A wire network of seven cells at flux 1/2 per square

1 1 2 ·
1 3 4 5
6 3 7 5

Equal digits mark the unit squares of one cell, and thin wires follow the cells' outlines. With f = 1/2 flux quanta per square, bound the lowest eigenvalue λ of (−i d/ds − a)², where a is the vector potential along a wire and junctions are Kirchhoff. In a superconductor, λ sets the Little–Parks shift of Tc.

Bounds are rounded outwards (lower ones down, upper ones up). Percentages come from the printed bounds.

From the picture's lower left corner, the junctions are at A(2, 3), B(2, 2), C(3, 2), D(0, 1), E(1, 1), F(2, 1), G(3, 1), H(1, 0), I(2, 0), J(3, 0). A ring of length P whose flux is δ from an integer costs at least (2πδ/P)². Share out each wire's kinetic energy among rings:

cells enclosed | wires | P | flux | level | share | share×level ≥
1 | AB AD BE DE | 8 | 3/2 | π²/64 | 1/2 | 0.077
2 | AB AC BC | 4 | 1/2 | π²/16 | 1/6 | 0.102
6 | DE DH EH | 4 | 1/2 | π²/16 | 1/6 | 0.102
1, 3 | AB AD BF DE EH FI HI | 10 | 5/2 | π²/100 | 1/6 | 0.016
3, 4 | BC BE CG EH FG FI HI | 8 | 3/2 | π²/64 | 1/6 | 0.025
3, 6 | BE BF DE DH FI HI | 8 | 3/2 | π²/64 | 1/6 | 0.025
3, 7 | BE BF EH FG GJ HI IJ | 8 | 3/2 | π²/64 | 1/6 | 0.025
4, 5 | BC BF CJ FG GJ | 8 | 3/2 | π²/64 | 1/3 | 0.051
5, 7 | CG CJ FG FI IJ | 8 | 3/2 | π²/64 | 1/3 | 0.051
2, 4, 7 | AB AC BF CG FI GJ IJ | 8 | 3/2 | π²/64 | 1/6 | 0.025
1, 2, 3, 4, 6, 7 | AC AD CG DH GJ HI IJ | 12 | 9/2 | π²/144 | 1/6 | 0.011
1, 2, 3, 4, 5, 6, 7 | AC AD CJ DH HI IJ | 14 | 11/2 | π²/196 | 1/6 | 0.008

No wire's shares may exceed 1 in all, and each wire collects share×level from every ring through it. The phase θ is for later.

wire | cells beside it | ℓ | θ = 2πf∫x dy | share used | cost per probability
AB | 1, 2 | 1 | −2π | 1 | 0.077 + 0.102 + 0.016 + 0.025 = 0.220
AC | 2 | 2 | −3π | 2/3 | 0.102 + 0.025 + 0.011 + 0.008 = 0.146
AD | 1 | 4 | 0 | 1 | 0.077 + 0.016 + 0.011 + 0.008 = 0.112
BC | 2, 4 | 1 | 0 | 2/3 | 0.102 + 0.025 + 0.051 = 0.178
BE | 1, 3 | 2 | −π | 1 | 0.077 + 0.025 + 0.025 + 0.025 = 0.152
BF | 3, 4 | 1 | −2π | 1 | 0.016 + 0.025 + 0.025 + 0.051 + 0.025 = 0.142
CG | 4, 5 | 1 | −3π | 5/6 | 0.025 + 0.051 + 0.025 + 0.011 = 0.112
CJ | 5 | 4 | −8π | 5/6 | 0.051 + 0.051 + 0.008 = 0.110
DE | 1, 6 | 1 | 0 | 1 | 0.077 + 0.102 + 0.016 + 0.025 = 0.220
DH | 6 | 2 | 0 | 2/3 | 0.102 + 0.025 + 0.011 + 0.008 = 0.146
EH | 3, 6 | 1 | −π | 2/3 | 0.102 + 0.016 + 0.025 + 0.025 = 0.168
FG | 4, 7 | 1 | 0 | 1 | 0.025 + 0.025 + 0.051 + 0.051 = 0.152
FI | 3, 7 | 1 | −2π | 1 | 0.016 + 0.025 + 0.025 + 0.051 + 0.025 = 0.142
GJ | 5, 7 | 1 | −3π | 5/6 | 0.025 + 0.051 + 0.025 + 0.011 = 0.112
HI | 3 | 1 | 0 | 1 | 0.016 + 0.025 + 0.025 + 0.025 + 0.011 + 0.008 = 0.110
IJ | 7 | 1 | 0 | 1 | 0.025 + 0.051 + 0.025 + 0.011 + 0.008 = 0.120

The cheapest wire bounds the whole, so λ ≥ 0.110, set by CJ and HI. From above, London's trial state has constant modulus. If its phase winds (2, 0, 1, 1, 1, 0, 0) times around the cells, its loop currents 2πj obey Kirchhoff's equations, with lengths as resistances and winding − flux as the source:

8j₁ − j₂ − 2j₃ − j₆ = 2 − 3/2
−j₁ + 4j₂ − j₄ = −1/2
−2j₁ + 6j₃ − j₄ − j₆ − j₇ = 1 − 1
−j₂ − j₃ + 4j₄ − j₅ − j₇ = 1 − 1/2
−j₄ + 6j₅ − j₇ = 1 − 1
−j₁ − j₃ + 4j₆ = −1/2
−j₃ − j₄ − j₅ + 4j₇ = −1/2

Thus j ≈ (0.02967, −0.10170, −0.01928, 0.06353, −0.00877, −0.12240, −0.11613), and Σj×(right side) ≈ 0.21672. Times 4π², over the total length 25, this gives λ ≤ 0.3423. The windings (2, 1, 1, 0, 1, 0, 1) give the next-lowest value, 0.3756.

Solving on each wire gives an exact count. The levels below k² number Σ⌊kℓ/π⌋ plus the negative pivots of the Hermitian matrix with diagonal Σ cot kℓ and off-diagonals −Σexp(iθ)/sin kℓ.

Here every kℓ is below π, so only the pivots count.

k | pivots, A to J | count
0.4783 | 2.28, 4.42, 3.32, 1.52, 1.77, 4.51, 3.41, 3.31, 2.75, 0.0024 | 0
0.4784 | 2.28, 4.42, 3.32, 1.51, 1.76, 4.51, 3.41, 3.31, 2.74, −0.00051 | 1

The count gives 0.228770 ≤ λ ≤ 0.228867. The rings reach 48% of that upper bound, and London's exceeds it by 50%.

The three methods at this and other fields:

flux f | rings' bound, best shares | λ | London's bound | windings
1/20 | 0.0226 | 0.0368 to 0.0369 | 0.0377 | (0, 0, 0, 0, 0, 0, 0)
1/10 | 0.0634 | 0.116 to 0.117 | 0.138 | (1, 0, 0, 0, 0, 0, 0)
1/5 | 0.0712 | 0.158 to 0.159 | 0.243 | (1, 0, 0, 0, 1, 0, 0)
3/10 | 0.0833 | 0.160 to 0.161 | 0.211 | (1, 0, 1, 0, 1, 0, 0)
2/5 | 0.0631 | 0.215 to 0.216 | 0.310 | (1, 0, 1, 1, 1, 0, 0)
1/2 | 0.115 | 0.228770 to 0.228867 | 0.343 | (2, 0, 1, 1, 1, 0, 0)